Seven impenetrable particles of unequal masses

Point particles of masses 3, 2, 6, 2, 6, 6 and 4 keep that order in a hard box of length 1. H = −Σ(1/mᵢ)∂ᵢ², and ψ vanishes at every contact, so this is a billiard in a 7-simplex. Bound its ground energy E, in units of π².

Bounds are rounded outwards (lower ones down, upper ones up). Percentages come from the printed bounds.

Equal masses m are free fermions with E = 140/m, and adding mass lowers E, so 70/3 ≤ E ≤ 70.

Let s₀, …, s₇ be the gaps. Their product φ is positive, and its local energy Hφ/φ, whose minimum is a lower bound (Barta), is 2/(3s₀s₁) + 1/(s₁s₂) + 1/(3s₂s₃) + 1/(s₃s₄) + 1/(3s₄s₅) + 1/(3s₅s₆) + 1/(2s₆s₇). Apply AM–GM with the weights (7, 7, 3, 8, 4, 4, 7)/40. The resulting monomial is least at s = (7, 14, 10, 11, 12, 8, 11, 7)/80, so π²E ≥ 8×40³/(7¹⁴·8⁸·10¹⁰·11²²·12¹²·14²¹·16⁸·18³·21⁷·24⁸·28⁷)^(1/40), or E ≥ 24.81.

Dropping the kinetic energy of every (k + 1)-th particle turns it into a wall that may stand anywhere. A block between walls costs e/length², and by Hölder the blocks together cost at least (Σ∛e)³. Unequal blocks are triangles and tetrahedra, certified by finite elements. Their e and all cube roots are rounded down.

k | frozen particles | blocks' masses and e | cost
1 | 1, 3, 5, 7 | (2) 1/2; (2) 1/2; (6) 1/6 | (0.793 + 0.793 + 0.550)³ ≥ 9.745
1 | 2, 4, 6 | (3) 1/3; (6) 1/6; (6) 1/6; (4) 1/4 | (0.693 + 0.550 + 0.550 + 0.629)³ ≥ 14.20
2 | 1, 4, 7 | (2, 6) 1.555; (6, 6) 5/6 | (1.158 + 0.941)³ ≥ 9.247
2 | 2, 5 | (3) 1/3; (6, 2) 1.555; (6, 4) 1.031 | (0.693 + 1.158 + 1.010)³ ≥ 23.41
2 | 3, 6 | (3, 2) 2.062; (2, 6) 1.555; (4) 1/4 | (1.272 + 1.158 + 0.629)³ ≥ 28.62
3 | 1, 5 | (2, 6, 2) 5.418; (6, 4) 1.031 | (1.756 + 1.010)³ ≥ 21.16
3 | 2, 6 | (3) 1/3; (6, 2, 6) 3.514; (4) 1/4 | (0.693 + 1.520 + 0.629)³ ≥ 22.95
3 | 3, 7 | (3, 2) 2.062; (2, 6, 6) 3.665 | (1.272 + 1.541)³ ≥ 22.25
3 | 4 | (3, 2, 6) 4.358; (6, 6, 4) 2.713 | (1.633 + 1.394)³ ≥ 27.73

Each particle moves in k of its k + 1 rows, so E ≥ 9.745 + 14.20 ≥ 23.94, E ≥ (9.247 + 23.41 + 28.62)/2 ≥ 30.63 and E ≥ (21.16 + 22.95 + 22.25 + 27.73)/3 ≥ 31.36. From above, try Πsᵃ, with a power a for each gap.

gap | adjacent Σ1/m | a | Σ(1/m)/(2a − 1) | mean s
s₀ | 1/3 | 5/4 | 2/9 | 3.5/30.5 = 0.115
s₁ | 1/3 + 1/2 = 5/6 | 7/4 | 1/3 | 4.5/30.5 = 0.148
s₂ | 1/2 + 1/6 = 2/3 | 3/2 | 1/3 | 4/30.5 = 0.131
s₃ | 1/6 + 1/2 = 2/3 | 3/2 | 1/3 | 4/30.5 = 0.131
s₄ | 1/2 + 1/6 = 2/3 | 3/2 | 1/3 | 4/30.5 = 0.131
s₅ | 1/6 + 1/6 = 1/3 | 5/4 | 2/9 | 3.5/30.5 = 0.115
s₆ | 1/6 + 1/4 = 5/12 | 5/4 | 5/18 | 3.5/30.5 = 0.115
s₇ | 1/4 | 5/4 | 1/6 | 3.5/30.5 = 0.115

With Σ(2a + 1) = 30.5 and the fourth column's sum, Dirichlet's integral gives π²E ≤ 29.5×28.5×(20/9)/4. A polynomial factor improves on it:

degree | terms | E ≤ | excess over 31.36 | time
0 | 1 | 47.33 | 51% | 5 ms
1 | 8 | 46.69 | 49% | 6 ms
2 | 36 | 43.12 | 38% | 8 ms
3 | 120 | 42.21 | 35% | 30 ms

So 31.36 ≤ E ≤ 42.21, where the lower bound is that of k = 3. The last trial state has the mean gaps (0.110, 0.150, 0.138, 0.138, 0.138, 0.110, 0.117, 0.099).